Ground state of 25 particles with the Yukawa repulsion exp(−r)/r on an oblate spheroid

25 identical classical particles lie on the spheroid ρ² + (z/0.25)² = 1 (ρ is the distance from the z axis). Each of the 300 pairs adds v = exp(−r)/r, with r the straight-line distance. Enclose the lowest energy E₀ over all configurations.

Bounds, including the cost of any other n, are rounded outwards (lower ones down, upper ones up). Gaps come from the printed bounds.

The tangent in r² at r = 1.44 gives v ≥ 0.36526 − 0.096803r² (rounded outwards). All points lie in a ball of squared radius 1, so Σ_pairs r² ≤ 625, and E₀ ≥ 49.0. A regular 25-gon at ρ = 1 has the distances 0.251, 0.497, 0.736, 0.964, 1.176, 1.369, 1.541, 1.689, 1.81, 1.902, 1.965, 1.996. Unrounded, they give v = 3.105, 1.223, 0.6505, 0.3960, 0.2625, 0.1858, 0.1390, 0.1094, 0.09047, 0.07847, 0.07137, 0.06807, so E₀ ≤ 159.5.

The best of 600 numerical descents (point group C1), with its particles grouped by place on the meridian, and with distances and energies from the unrounded positions:
particles | ρ | z | azimuths φ (°) | nearest r | Σv within
4 | 0.49 | 0.218 | 34 124 214 304 | 0.56 | 3.65389
17 | 1 | −0.003 to 0.003 | 0 21 42 63 85 106 127 148 169 191 212 233 254 275 296 318 339 | 0.367 | 58.57314
4 | 0.49 | −0.218 | 79 169 259 349 | 0.56 to 0.57 | 3.65389
Pairs between rows add 27.95849 (1 with 2), 10.74511 (1 with 3), 27.95849 (2 with 3). The total, verified and rounded up, gives E₀ ≤ 132.544.

Let K(x, x′) = Σ_m K_m(s, s′) cos m(φ − φ′), s being the place on the meridian. If each K_m is a positive semidefinite form in a few functions of s, then Σ_ij K, with i = j included, is a sum of squares. Subtracting it and sharing the one-body terms among the pairs gives E₀ ≥ 300 min [v − 2K(x, x′) + W(x) + W(x′)] with W = −K(x, x)/24. With functions adapted to the trial configuration above, a semidefinite program picks K at sampled positions, and the minimum is then bounded rigorously on small cells that cover all positions. Its dual, the relaxed optimum, is a pair distribution that no configuration need have. The table gives its (uncertified) particle count and mean z in zones cut midway between the rows above. Gaps are relative to 25a|v′(a)| = 64.5, with a = 0.367 the median nearest distance.
functions for m = 0, 1, … | relaxed optimum | lower bound | gap | seconds
4 2 1 1 1 | 0.84 at 0.25, 23.35 at ≈0, 0.81 at −0.25 | 105.6 | 42% | 7.1
6 3 3 1 1 1 1 1 | 2.49 at 0.23, 19.93 at ≈0, 2.58 at −0.23 | 123.09 | 15% | 8.3
8 5 5 4 3 3 1 1 1 1 1 | 3.32 at 0.22, 18.33 at ≈0, 3.35 at −0.22 | 130.03 | 3.9% | 9.0
10 9 7 7 6 5 5 3 3 2 1 1 1 1 1 | 3.87 at 0.22, 17.26 at ≈0, 3.87 at −0.22 | 132.391 | 0.24% | 45
13 11 11 9 9 8 7 6 5 5 4 3 3 2 2 1 1 1 1 1 | 3.96 at 0.22, 17.09 at ≈0, 3.95 at −0.22 | 132.489 | 0.085% | 59

A harmonic costs nothing on a thin ring where its own sum vanishes. On the trial's largest row, the unrounded angles give Σ_ij cos m(φ − φ′) = 2×10⁻⁷, 0, 0, 0, 0, 0, 0, 0.0005, 0.0006, 0, 0, 0, 0, 0 for m = 1 to 14. Most of the best kernel's gap of 0.055 is lost in passing from sampled positions to whole cells.

The number n of particles with |z| < 0.25 cos(9π/32) ≈ 0.159 is 17 in the trial and 17.09 in the best kernel's relaxed optimum. Once n is fixed, pairs with two, one or no particles there can have separate minima. For n = 17 a new kernel gives 136 × 0.437652 + 136 × 0.44443 + 28 × 0.447374 ≥ 132.489. One more kernel is made for n = 0 to 16 together and one for n = 18 to 25 together (193 s in all), and each n takes the best bound from any kernel, the earlier ones included:
n | E, at least
0 to 14 | 134.445
15 | 133.726
16 | 132.993
17 | 132.489
18 | 132.548
19 | 133.055
20 to 25 | 133.537
Every ground state thus has n = 17, and any other n costs at least 0.004 more. In all, 132.489 ≤ E₀ ≤ 132.544, a gap of 0.085% against the tangent's 130%.